Free energy of the Ising antiferromagnet in a field on a three-dimensional net with coordination 5, 6 and 7

The infinite net has sites A, B and C in each cell (x,y,z). The bonds are A–B, A–B(0,1,0), A–C, A–C(0,0,−1), A–C(0,1,−1), B–B(1,0,0), B–C, B–C(0,−1,0), C–C(1,0,0) and their translates, where a bare letter means cell 0. Each site has a spin + or −, and δᵢⱼ is 1 for equal spins and 0 otherwise, while uᵢ is 1 for + and 0 for −. The Boltzmann weight has a factor (5/6)^δᵢⱼ for each bond and (3/2)^uᵢ for each site. Up to a shift of the energy's zero, that is H = −ΣJσᵢσⱼ − hΣσᵢ with βJ = −0.091 and βh = 0.203. Z sums these weights on a box of N sites with free boundaries. Bound p = lim (ln Z)/N, which is −βf per site.

Bounds are rounded outwards (lower ones down, upper ones up). Gaps and percentages come from the printed numbers.

Give the states +, − independent probabilities (4/7, 3/7) on every site. By Gibbs–Bogoliubov, p is at least any state's entropy plus its mean log weight, here 0.6829 + (75/49) ln(5/6) + (4/7) ln(3/2), so p ≥ 0.6355.

Order the sites by z, then y, then x, then letter, and write the weight as a product of one factor W per site, which depends on that site and on a few earlier ones, its shield. Summing over the last site turns its W into a number R(shield), and so on backwards, so each site multiplies Z by between min R and max R. Moving a positive factor from some sites in one W to their translates in another leaves p unchanged, and can make R more even. Each site is numbered 0, and its shield 1, 2, … is the first k of its list, but always includes those before the semicolon, with which it interacts.
A: C(0,1,−1), C(0,0,−1); C(−1,0,0), C(0,−1,0), A(0,−1,0), B(−1,0,0), C(1,−1,0), C(0,2,−1), A(1,−1,0), A(−1,0,0), C(1,1,−1)
B: A, B(−1,0,0), C(0,−1,0), A(0,−1,0); C(1,−1,0), C(−1,0,0), A(1,−1,0), C(1,1,−1), C(1,0,−1), C(2,−1,0), A(2,−1,0)
C: B, A, C(−1,0,0); C(0,−1,0), C(1,−1,0), C(1,1,−1), C(1,0,−1), C(0,2,−1), C(0,1,−1), A(1,−1,0), A(−1,0,0)

With nothing moved, only the sites that interact with site 0 matter.
A: W = (5/6)^(δ₀₁ + δ₀₂) · (3/2)^u₀, so R(++) = 25/24 + 1 = 49/24, R(+−) = R(−+) = 5/4 + 5/6 = 25/12, R(−−) = 3/2 + 25/36 = 79/36.
B: W = (5/6)^(δ₀₁ + δ₀₂ + δ₀₃ + δ₀₄) · (3/2)^u₀, so R(++++) = 0.723 + 1 = 1.723, R(+++−) = R(++−+) = R(+−++) = R(−+++) = 0.868 + 0.833 = 1.701, R(+−−−) = R(−+−−) = R(−−+−) = R(−−−+) = 1.250 + 0.579 = 1.829, R(−−−−) = 1.500 + 0.482 = 1.982, and otherwise R = 1.736.
C: W = (5/6)^(δ₀₁ + δ₀₂ + δ₀₃) · (3/2)^u₀, so R(+++) = 125/144 + 1 = 269/144, R(++−) = R(+−+) = R(−++) = 25/24 + 5/6 = 15/8, R(+−−) = R(−+−) = R(−−+) = 5/4 + 25/36 = 35/18, R(−−−) = 3/2 + 125/216 = 449/216.
Hence, rounding outwards, 49/24 × 1.701 × 269/144 ≤ e^(3p) ≤ 79/36 × 1.983 × 449/216, and 0.623 ≤ p ≤ 0.735.

At k = 2, move factors from 3,4 of B to 0,2 of C; 1 of A to 0 of C; 2 of A to 0 of C; 2 of B to 0 of B; 3 of B to 0 of C; 1 of C to 0 of B and 3 of C to 0 of C.
A: W = (5/6)^(δ₀₁ + δ₀₂) · (3/2)^u₀ · (27/26)^(u₁ + u₂), so R(++) = 1.1233 + 1.0784 ≈ 2.202, R(+−) = R(−+) = 1.298 + 0.865 = 2.163, R(−−) = 1.500 + 0.694 = 2.194.
B: W = (5/6)^(δ₀₁ + δ₀₂ + δ₀₃ + δ₀₄) · (3/2)^u₀ · (30/31)^δ₃₄ · (21/22)^(u₀ − u₂) · (23/22)^u₃ · (24/25)^u₀, so R(++++) = 1.762, R(+++−) = 1.784, R(++−+) = 1.706, R(++−−) = 1.672, R(+−++) = 0.805 + 0.843 = 1.648, R(+−+−) = 1.724, R(+−−+) = 1.649, R(+−−−) = 1.669, R(−+++) = 1.726, R(−++−) = 1.045 + 0.761 = 1.806, R(−+−+) = 1.728, R(−+−−) = 1.748, R(−−++) = 1.668, R(−−+−) = 1.803, R(−−−+) = 1.724, R(−−−−) = 1.797.
C: W = (5/6)^(δ₀₁ + δ₀₂ + δ₀₃) · (3/2)^u₀ · (31/30)^δ₀₂ · (26/27)^(2u₀) · (22/23)^u₀ · (25/24)^u₁ · (35/36)^(u₀ − u₃), so R(+++) = 0.829 + 1.071 = 1.900, R(++−) = 1.835, R(+−+) = 1.885, R(+−−) = 1.870, R(−++) = 1.812, R(−+−) = 1.114 + 0.694 = 1.808, R(−−+) = 1.847, R(−−−) = 1.892.
Hence, rounding outwards, 2.163 × 1.647 × 1.808 ≤ e^(3p) ≤ 2.202 × 1.807 × 1.901, and 0.620 ≤ p ≤ 0.675.

Next, arbitrary moved factors are optimized for each side separately, the lower one by a local search. The upper bound is then the Markov entropy decomposition, which replaces the entropy per site by that of a site given its shield. Gaps are relative to Δ = p − 0.6224, the gain over uniformly random states, which is 0.0250 at the midpoint of the best bounds.
k | shield states | p ≥ | p ≤ | gap/Δ | time
2 | 28 | 0.638 | 0.660 | 88% | 0.2 s
3 | 32 | 0.639 | 0.660 | 84% | 0.2 s
4 | 48 | 0.641 | 0.657 | 64% | 0.2 s
5 | 96 | 0.641 | 0.654 | 52% | 0.3 s
7 | 384 | 0.6463 | 0.6485 | 8.8% | 0.5 s
9 | 1,536 | 0.6466 | 0.6481 | 6.0% | 3 s
11 | 6,144 | 0.64715 | 0.64760 | 1.8% | 21 s

Adding A(0,−1,0) for A, C(1,−1,0) for B and C(1,−1,0) for C at k = 5 divides the gap by 1.2. The Bethe approximation, 0.64773, lies 0.52% of Δ above the best upper bound. At k = 7, the upper bound is 0.735 with nothing moved, 0.6737 with one-site factors, 0.6486 with pairs and 0.6485 with triples, as with all factors.

The local distribution that attains the k = 11 upper bound has, uncertified, ⟨δᵢⱼ⟩ = 0.464 and ⟨uᵢ⟩ = 0.563, against 0.510 and 0.571 in the product state. With the weight (3/2)^(uᵢ) changed to w^(uᵢ), w = 10/7 gives p ≤ 0.62029 and w = 63/40 gives p ≤ 0.67528. As p is convex in ln w, with slope ⟨uᵢ⟩, chords to p ≥ 0.64715 prove 0.550 ≤ ⟨uᵢ⟩ ≤ 0.577, averaged over sites.